Lattice gas on the square-octagon lattice, with V₁, V₂, V₄ and V₅

The infinite square-octagon lattice consists of the integer points (x, y) with exactly one coordinate divisible by 3, with metric R² = x² + y². Each site has an occupation n = 0 or 1, and H = Σ V nᵢnⱼ, counting each pair once, with couplings labelled by symmetry class.

class | R² | example | pairs per site
1 | 1 | (1,0) to (2,0) | 1/2
2 | 2 | (1,0) to (0,1) | 1
4 | 5 | (2,0) to (0,1) | 2
5 | 8 | (2,0) to (0,2) | 1

Bound the least energy per site E₀ at each density θ from 0 to 1/2, for (V₁, V₂, V₄, V₅) = (10, 6, 3, 1) and (6, −1, 4, 3).

With spatial averages θ = ⟨n⟩ and P = ⟨nᵢnⱼ⟩, the energy per site is E = (1/2)V₁P₁ + V₂P₂ + 2V₄P₄ + V₅P₅. An inequality that holds in every state of a small cluster can be averaged over all the cluster's symmetry images. That makes it a linear constraint on these moments in any configuration, periodic or not. Below, a, b, c, … are the values on a cluster's sites, in order, and brackets give the classes of their pairs. Coexisting domains of two structures attain the chord between their points (θ, E). Kanamori's method proves a chord to be E₀ by writing E minus the chord as a sum of nonnegative terms.

For (10, 6, 3, 1), E = 5P₁ + 6P₂ + 6P₄ + P₅. A search of periodic cells suggests these structures, with moments (θ, P₁, P₂, P₄, P₅):
I: the empty lattice; (0, 0, 0, 0, 0); E = 0
II: particles only where x ≡ 2 mod 3 (4-site cell); (1/4, 0, 0, 0, 0); E = 0
III: particles only where 2x + 3y ≡ 0, 2 mod 6 (8-site cell); (3/8, 0, 0, 1/8, 1/4); E = 1
IV: particles only where x ≡ 0 mod 3 (4-site cell); (1/2, 1/2, 0, 0, 0); E = 5/2

Chord I–II is exact, as E = 5P₁ + 6P₂ + 6P₄ + P₅ ≥ 0.
On the 4-site cluster a (1,0), b (2,0), c (0,1), d (0,2) [ab, cd in class 1; ac in 2; ad, bc in 4; bd in 5], the integer N = a+b+c+d has ⟨N⟩ = 4θ and ⟨N²⟩ = 4θ + 4P₁ + 2P₂ + 4P₄ + 2P₅, so (N−1)(N−2) ≥ 0 gives L₁ = 1 − 4θ + 2P₁ + P₂ + 2P₄ + P₅ ≥ 0.
On the 6-site cluster a (1,0), b (2,0), c (0,1), d (3,1), e (0,2), f (1,3), add these lines, whose means follow the arrows:
  −(a + b + c + e) → −4θ
  ab + ce → 2P₁
  ac + bd + ef → 3P₂
  ad + ae + bc + cf → 4P₄
  be − df → 0, in class 5
Over 2⁶ states the least sum is −1, so L₂ = 1 − 4θ + 2P₁ + 3P₂ + 4P₄ ≥ 0.
Chord II–III is exact, as E − (8θ − 2) = L₁ + L₂ + P₁ + 2P₂ ≥ 0.
On (1,0), (2,0), (0,1) [ab in 1; ac in 2; bc in 4], (a+b+c−1)(a+b+c−2) ≥ 0 gives L₃ = 1 − 3θ + P₁ + P₂ + P₄ ≥ 0.
Chord III–IV is exact, as E − (12θ − 7/2) = L₁ + (1/2)L₂ + 2L₃ + (3/2)P₂ ≥ 0.

So at chemical potential μ the ground state has θ = 1/4 for 0 < μ < 8 and θ = 3/8 for 8 < μ < 12. A linear program at fixed θ also bounds E₀, starting from the range that the one-site moment leaves each term alone (Fréchet's inequalities). The table gives its bound at the θ of II, III and IV as larger clusters are admitted, and the worst gap there, relative to the 2 by which IV beats a random arrangement with the same θ, which has E = 9/2.

θ | 1/4 | 3/8 | 1/2 | gap
each term alone (Fréchet) | 0 | 0 | 0 | 125%
plus L on ≤ 3 sites | 0 | 5/8 | 5/2 | 19%
plus L on ≤ 4 sites | 0 | 7/8 | 5/2 | 6.3%
plus L on ≤ 6 sites | 0 | 1 | 5/2 | 0

For (6, −1, 4, 3), E = 3P₁ − P₂ + 8P₄ + 3P₅. The candidates are:
I: θ = 0, E = 0
V: particles only at (0,−1), (−1,0), (1,0), (0,1), with periods (6,0), (0,6) (16-site cell); (1/4, 0, 1/4, 0, 0); E = −1/4
VI: particles only where x + y ≡ 0 mod 2 (8-site cell); (1/2, 0, 1/2, 0, 1/2); E = 1

On (1,0), (0,1) [in class 2], L₄ = ⟨b(1−a)⟩ = θ − P₂ ≥ 0.
Chord I–V is exact, as E + θ = L₄ + 3P₁ + 8P₄ + 3P₅ ≥ 0.
On a (1,0), b (0,1), c (3,1), d (0,2), e (3,2) [bd, ce in 1; ab in 2; ac, ad in 4; ae in 5; bc, de in a further class 6′, with R² = 9; be, cd in a further class 7, with R² = 10], N = 2a−b+c+d+e has ⟨N⟩ = 4θ and ⟨N²⟩ = 8θ − 4P₂ + 8P₄ + 4P₅, so (N−1)(N−2) ≥ 0 gives L₅ = 1 − 2θ − 2P₂ + 4P₄ + 2P₅ ≥ 0.
On a (1,0), b (2,0), c (0,1), d (3,1), e (0,2), f (3,2), add:
  −(a + b + e + f) → −4θ
  ab + ce + df → 3P₁
  ad + ae + bc + bf → 4P₄
  af + be → 2P₅
  ef − cd → 0, in class 6′
Over 2⁶ states the least sum is −1, so L₆ = 1 − 4θ + 3P₁ + 4P₄ + 2P₅ ≥ 0.
Chord V–VI is exact, as E − (5θ − 3/2) = (1/2)L₅ + L₆ + 2P₄ ≥ 0.
So θ = 1/4 for −1 < μ < 5. At θ = 1/2 the linear program's bound, with Fréchet's inequalities always kept, drops from 1 to 1/2 without L₅. No other single L matters there.

The searches whose results were kept took 0.3 s, with candidate clusters and inequalities already listed.